12 repelling beads joined by 16 springs

Classical beads a to l move in a plane. Each of the springs ab, al, bc, bl, cd, ce, de, ef, fg, fh, gh, hi, ij, ik, jk, kl has the energy r²/2, and each of the 66 pairs of beads adds 1/r, r being their distance. Springs can cross. Enclose the lowest energy E₀.

Bounds are rounded outwards (lower ones down, upper ones up), the best c down, and energies in other dimensions up. Gaps come from the printed bounds.

For any w > 0, 1/r ≥ m(w) − wr²/2 with m = (3/2)w^(1/3), and equality at w = 1/r³. Giving each pair a weight w leaves Σ m(w) plus a quadratic form in the positions, with the matrix Ω = L − L(w), where L is the springs' graph Laplacian and L(w) that of the weights. So Ω ⪰ 0 proves E₀ ≥ Σ m(w).

Equal weights. The degrees are 2, 3, 3, 2, 3, 3, 2, 3, 3, 2, 3, 3, and det(λ − L) = λ(λ − 1)(λ − 3)⁴(λ − 4)(λ − 5)(λ² − 5λ + 2)². Its lowest nonzero root, 0.4384, must cover the eigenvalue 12w of L(w), so w = 0.03653 (rounded down) and E₀ ≥ 32.84.

Paths. There are 16, 16, 20, 12, 2 pairs at graph distances D = 1, 2, 3, 4, 5. Try w = c/D³. By Cauchy–Schwarz a pair's r² is at most D times the sum of r² along a shortest path, so it loads each spring there by c/D², shared equally among such paths. The loads, divided by c, are
bc ef hi kl: 1 + 4/4 + 6/9 + 6/16 + 1/25 = 3.0817
bl ce fh ik: 1 + 2/4 + 5/9 + 4/16 + (1/2)/25 = 2.3256
ab al cd de fg gh ij jk: 1 + 1/4 + 2/9 + 1/16 + (1/2)/25 = 1.5547
Loads up to 1 keep Ω ⪰ 0, so c ≈ 0.3245. The unrounded c gives m ≈ 1.0308, 0.5154, 0.3436, 0.2577, 0.2062 and E₀ ≥ 35.11. Testing Ω directly allows c = 0.4602, for 39.45.

Free weights. E is convex in the Gram matrix of the beads, so its minimum in 11 dimensions is easy to find, and its unrounded distances give the best w, here rounded down.
pairs | D | r | w | m
ab al cd de fg gh ij jk | 1 | 1.129 | 0.695 | 1.32868
bc ef hi kl | 1 | 1.582 | 0.252 | 0.94745
bl ce fh ik | 1 | 1.323 | 0.431 | 1.13305
ac ak bd df eg gi hj jl | 2 | 2.703 | 0.0506 | 0.55481
be bk cf cl eh fi hk il | 2 | 2.686 | 0.0516 | 0.55844
ad aj dg gj | 3 | 3.811 | 0.018 | 0.39311
ae ai bj cg dh dl fj gk | 3 | 3.799 | 0.0182 | 0.39456
bf ck ei hl | 3 | 3.561 | 0.0221 | 0.42094
bi ch el fk | 3 | 3.453 | 0.0242 | 0.43387
af ah bg cj di dk ej gl | 4 | 4.524 | 0.0108 | 0.33156
bh ci ek fl | 4 | 3.799 | 0.0182 | 0.39456
ag dj | 5 | 5.390 | 0.00638 | 0.27820
Ω has the diagonal 0.408, 1.375, 1.375, 0.408, 1.375, 1.375, 0.408, 1.375, 1.375, 0.408, 1.375, 1.375, and exact elimination finds only the positive pivots 0.408, 1.15, 0.929, 0.327, 0.413, 0.440, 0.320, 0.202, 0.03, 0.200, 0.007. So E₀ ≥ 40.792. Weights of 14 digits (0.01 s) give 40.810892, and with the best of 150 descents in 2D,
40.810892 ≤ E₀ ≤ 40.810893.

Relative to the upper bound, the gap is 20% with equal weights, 14% with paths, 3.3% with the best c and under 0.0001% with free weights. The relaxed optimum spans 2 dimensions (numerically), with Σx² = 29.0, 29.0 along its principal axes. In 1D the best found is 51.512.